A one-dimensional mixture of five Bose gases with contact repulsion

Spinless particles fill an infinite line, with ħ = 1, total density 1 and pair potentials λc δ(x − x′). We bound the ground-state energy per particle, E, at λ = 0.02, 0.2, 1 and 5.

Species | Density | Mass | c with A | c with B | c with C | c with D | c with E
A (boson) | 0.1 | 1 | 6 | 3 | 0 | 2 | 2
B (boson) | 0.1 | 2 | 3 | 8 | 4 | 0 | 3
C (boson) | 0.1 | 1.25 | 0 | 4 | 6 | 2 | 1
D (boson) | 0.1 | 2 | 2 | 0 | 2 | 2 | 2
E (boson) | 0.6 | 1.25 | 2 | 3 | 1 | 2 | 3

Bounds on E and e(γ) are rounded outwards (lower ones down, upper ones up). Gaps come from the printed numbers.

A Lieb–Liniger gas of density n, inverse mass μ and coupling g has the energy density μn³e(γ)/2, with γ = g/(μn). Here e rises from γ at weak coupling to π²/3, and is enclosed from its integral equation, at the unrounded γ. The lowest state of any symmetry is bosonic, so this is a lower bound for any set of species that share μ and g. Split H into such pieces, where the μ's of those that hold a species add to at most its 1/mass, and the g's of those that hold a pair to at most its λc. The pieces' energies add to a lower bound.

λ | Piece | n | μ | g | γ | e(γ) ≥ | Energy
0.02 | ABE | 0.8 | 0.13 | 0.011 | 0.106 | 0.091894 | 0.003058
0.02 | ADE | 0.8 | 0.37 | 0.029 | 0.0980 | 0.085579 | 0.008106
0.02 | BCE | 0.8 | 0.11 | 0.0091 | 0.103 | 0.089988 | 0.002534
0.02 | CDE | 0.8 | 0.13 | 0.0109 | 0.105 | 0.091118 | 0.003032
0.02 | AB | 0.2 | 0.11 | 0.049 | 2.23 | 1.1266 | 0.000496
0.02 | BC | 0.2 | 0.15 | 0.0709 | 2.36 | 1.1698 | 0.000702
0.02 | A | 0.1 | 0.39 | 0.031 | 0.795 | 0.53439 | 0.000104
0.02 | C | 0.1 | 0.41 | 0.0291 | 0.710 | 0.48815 | 0.000100
So E ≥ 0.01813. Unused coupling: AD 0.011, BB 0.02, BE 0.0399, CD 0.0291, DD 0.0001, DE 0.0001.
0.2 | ABE | 0.8 | 0.038 | 0.029 | 0.954 | 0.6163 | 0.00600
0.2 | ADE | 0.8 | 0.5 | 0.371 | 0.928 | 0.6031 | 0.07720
0.2 | BCE | 0.8 | 0.262 | 0.2 | 0.954 | 0.6165 | 0.04135
0.2 | AB | 0.2 | 0.084 | 0.4 | 23.8 | 2.803 | 0.00094
0.2 | BC | 0.2 | 0.116 | 0.56 | 24.1 | 2.808 | 0.00130
0.2 | A | 0.1 | 0.378 | 0.4 | 10.6 | 2.350 | 0.00044
0.2 | C | 0.1 | 0.422 | 0.44 | 10.4 | 2.340 | 0.00049
So E ≥ 0.1277. Unused coupling: AB 0.171, AD 0.029, BB 0.411, BC 0.04, BE 0.371, CD 0.4, DD 0.029, DE 0.029.
1 | ABE | 0.8 | 0.31 | 1.1 | 4.44 | 1.669 | 0.1325
1 | ADE | 0.8 | 0.24 | 0.87 | 4.53 | 1.687 | 0.1036
1 | CDE | 0.8 | 0.25 | 1 | 5.00 | 1.768 | 0.1132
1 | AB | 0.2 | 0.081 | 1.87 | 115 | 3.178 | 0.0010
1 | BC | 0.2 | 0.109 | 2.6 | 119 | 3.182 | 0.0014
1 | A | 0.1 | 0.369 | 2.16 | 58.5 | 3.076 | 0.0006
1 | C | 0.1 | 0.441 | 2.4 | 54.4 | 3.061 | 0.0007
1 | D | 0.1 | 0.01 | 0.13 | 130 | 3.190 | 0.00002
So E ≥ 0.353. Unused coupling: AB 0.03, AD 1.13, AE 0.03, BB 2.43, BC 1.4, BE 1.9, CD 1, DE 0.13, EE 0.03.
5 | ABE | 0.8 | 0.31 | 5.9 | 23.8 | 2.802 | 0.2224
5 | ADE | 0.8 | 0.23 | 4.1 | 22.3 | 2.774 | 0.1633
5 | CDE | 0.8 | 0.26 | 5 | 24.0 | 2.807 | 0.1868
5 | AB | 0.2 | 0.081 | 9.1 | 562 | 3.266 | 0.0011
5 | BC | 0.2 | 0.109 | 12 | 550 | 3.266 | 0.0014
5 | A | 0.1 | 0.379 | 10.9 | 288 | 3.244 | 0.0006
5 | C | 0.1 | 0.431 | 13 | 302 | 3.246 | 0.0007
5 | D | 0.1 | 0.01 | 0.9 | 900 | 3.275 | 0.00002
So E ≥ 0.576. Unused coupling: AD 5.9, BB 13, BC 8, BE 9.1, CD 5, DE 0.9.

From above, a group of species shares one Lieb–Liniger wavefunction, with μ averaged over its particles and g over its pairs. Groups that overlap are independent, and add the mean field λc n n′ for each two of their species. Separate domains divide the line; n is then the density inside one, and its energy is weighted by its share.

λ | Group | Domain (share) | n | μ | g | γ | e(γ) ≤ | Energy
0.02 | A | 1 (0.81) | 10/81 | 1 | 0.12 | 0.972 | 0.6254 | 0.000477
0.02 | C | 1 (0.81) | 10/81 | 0.8 | 0.12 | 1.22 | 0.7403 | 0.000451
0.02 | E | 1 (0.81) | 20/27 | 0.8 | 0.06 | 0.101 | 0.08825 | 0.011621
0.02 | B | 2 (0.19) | 10/19 | 0.5 | 0.16 | 0.608 | 0.4305 | 0.002981
0.02 | D | 2 (0.19) | 10/19 | 0.5 | 0.04 | 0.152 | 0.1284 | 0.000889
Mean field adds 0.004444, so E ≤ 0.02087.
0.2 | AE | 1 (0.83) | 70/83 | 29/35 | 138/245 | 0.806 | 0.5404 | 0.11147
0.2 | C | 1 (0.83) | 10/83 | 0.8 | 1.2 | 12.5 | 2.459 | 0.00143
0.2 | B | 2 (0.17) | 10/17 | 0.5 | 1.6 | 5.44 | 1.839 | 0.01591
0.2 | D | 2 (0.17) | 10/17 | 0.5 | 0.4 | 1.36 | 0.8040 | 0.00696
Mean field adds 0.01446, so E ≤ 0.1503.
1 | A | 1 (0.18) | 5/9 | 1 | 6 | 10.8 | 2.365 | 0.0365
1 | C | 1 (0.18) | 5/9 | 0.8 | 6 | 13.5 | 2.510 | 0.0310
1 | B | 2 (0.14) | 5/7 | 0.5 | 8 | 22.4 | 2.777 | 0.0354
1 | D | 2 (0.14) | 5/7 | 0.5 | 2 | 5.60 | 1.863 | 0.0238
1 | E | 3 (0.68) | 15/17 | 0.8 | 3 | 4.25 | 1.635 | 0.3055
So E ≤ 0.433.
5 | A | 1 (0.16) | 0.625 | 1 | 30 | 48.0 | 3.033 | 0.0592
5 | C | 1 (0.16) | 0.625 | 0.8 | 30 | 60.0 | 3.082 | 0.0482
5 | B | 2 (0.13) | 10/13 | 0.5 | 40 | 104 | 3.167 | 0.0468
5 | D | 2 (0.13) | 10/13 | 0.5 | 10 | 26.0 | 2.840 | 0.0420
5 | E | 3 (0.71) | 60/71 | 0.8 | 15 | 22.2 | 2.773 | 0.4753
So E ≤ 0.672.

Method | λ = 0.02 | λ = 0.2 | λ = 1 | λ = 5
E ≥, pieces of one species (0.04 s per λ) | 0.01046 | 0.0688 | 0.172 | 0.255
E ≥, pieces of up to two species (0.2 s) | 0.01501 | 0.1005 | 0.262 | 0.403
E ≥, pieces of up to three species (0.2 s) | 0.01813 | 0.1277 | 0.353 | 0.576
E ≥, pieces of up to four species (0.3 s) | 0.01813 | 0.1277 | 0.353 | 0.576
E ≥, pieces of up to five species (0.3 s) | 0.01813 | 0.1277 | 0.353 | 0.576
E ≤, all independent | 0.02227 | 0.1869 | 0.763 | 3.206
E ≤, one group | 0.02222 | 0.1734 | 0.540 | 0.996
E ≤, all apart | 0.03277 | 0.2337 | 0.640 | 1.045
E ≤, best grouping | 0.02087 | 0.1503 | 0.433 | 0.672
best gap/upper bound | 13% | 15% | 18% | 14%